Is there a gap in a four-state chain with the moves 02 ↔ 03 ↔ 12, 10 ↔ 30, 13 ↔ 23 and 21 ↔ 22?

Each site of an infinite chain has the states |0⟩, |1⟩, |2⟩, |3⟩, and H = Σhᵢ, where hᵢ acts on 2 consecutive sites as P₁ + P₂ + P₃ + P₄, with orthogonal projectors on
P₁: 3|02⟩ − 2|03⟩ − |12⟩
P₂: |10⟩ − |30⟩
P₃: 2|13⟩ − |23⟩
P₄: |21⟩ + 2|22⟩
Bound Δ, the infimum of the positive spectrum over all finite defects and domain walls between zero-energy states.

All bounds are rounded outwards (lower ones down, upper ones up).

Up to period 3, the repeating patterns on which no term acts are 0, 1 and 3.

Upper bounds. H maps a finite defect in such patterns only to other shapes and positions of it, and any positive level among these is at least Δ. A search of hundreds of defects for low levels gave these examples:
- …000 1 000…, …000 3 000…, …000 2 000… and …000 12 000… form a closed class, which stays in place. On it 14H = [[7,−7,0,0], [−7,11,−6,2], [0,−6,9,−3], [0,2,−3,1]]. Here there are 2 zero modes, and the next level is (7 − √7)/7 ≤ 0.6221.
- …333 11 000…, …333 13 000…, …333 23 000…, …333 21 000… and …333 22 000… form a closed class, which stays in place. On it 10H = [[5,−5,0,0,0], [−5,13,−4,0,0], [0,−4,7,−5,0], [0,0,−5,7,4], [0,0,0,4,8]]. Here there is 1 zero mode, and the next level is (5 − √5)/10 ≤ 0.2764.
- …333 110 333… belongs to a closed class of 33 shapes, which stays in place. Here there is 1 zero mode, and the next level is at most 0.005637.
- …000 1101 000… reaches 119 shapes. Keeping 3, 10, 40, 119 of them, always adding the narrowest neighbour (widths up to 4, 4, 4, 5), and minimizing ⟨H²⟩/⟨H⟩, which ignores zero modes, gives Δ ≤ 0.884, 0.101, 0.0164, 0.00500.

On 3 sites, h₁+h₂ splits the strings on which it acts into connected classes. Those with the lowest nonzero levels are:
021 022 031 032 121 122: [[59,28,−30,0,−15,0], [28,101,0,−30,0,−15], [−30,0,20,0,10,0], [0,−30,0,20,0,10], [−15,0,10,0,19,28], [0,−15,0,10,28,61]]/70, characteristic polynomial x²(x − 1)²(7x² − 14x + 2), eigenvalues 0 (×2), (7 − √35)/7, 1 (×2), (7 + √35)/7
102 103 112 302 303 312: [[16,−6,−3,−7,0,0], [−6,11,2,0,−7,0], [−3,2,1,0,0,0], [−7,0,0,16,−6,−3], [0,−7,0,−6,11,2], [0,0,0,−3,2,1]]/14, characteristic polynomial x²(x − 1)²(14x² − 28x + 1), eigenvalues 0 (×2), (14 − √182)/14, 1 (×2), (14 + √182)/14
110 130 210 220 230: [[5,−5,0,0,0], [−5,13,0,0,−4], [0,0,7,4,−5], [0,0,4,8,0], [0,−4,−5,0,7]]/10, characteristic polynomial x(5x² − 5x + 1)(5x² − 15x + 11), eigenvalues 0, (5 − √5)/10, (5 + √5)/10, (15 − √5)/10, (15 + √5)/10
202 203 211 212 221 222: [[45,−30,0,−15,0,0], [−30,20,0,10,0,0], [0,0,14,0,28,0], [−15,10,0,19,0,28], [0,0,28,0,70,28], [0,0,0,28,28,112]]/70, characteristic polynomial x²(1750x⁴ − 7000x³ + 9075x² − 4150x + 329), eigenvalues 0 (×2), 0.0992, 0.947, 1.05, 1.90

Lower bounds. Let εₘ be the least nonzero level of m consecutive terms with open ends. Terms more than 1 apart commute, so their products are ≥ 0, and ‖h‖ ≤ 1. Squaring the block and adding its translates, as Knabe did, then gives Δ ≥ (mεₘ − 1)/(m − 1), which no length below makes positive. A semidefinite program also looks for a γ for which H² − γH splits into positive m-term pieces and positive distant products, so Δ ≥ γ.
m | largest matrix | εₘ ≥ | in the class of | unknowns in the program | γ | seconds
2 | 6 | 0.0363 | 102 | 4 | fails (≈ −0.80) | 0.04
3 | 25 | 0.00777 | 1102 | 61 | fails (≈ −0.12) | 0.1
4 | 75 | 0.000898 | 11021 | 813 | fails (≈ −0.043) | 1
5 | 231 | 0.000631 | 010102 | – | not run | 0.4

So Δ ≤ 0.00500, and none of these lower bounds is positive.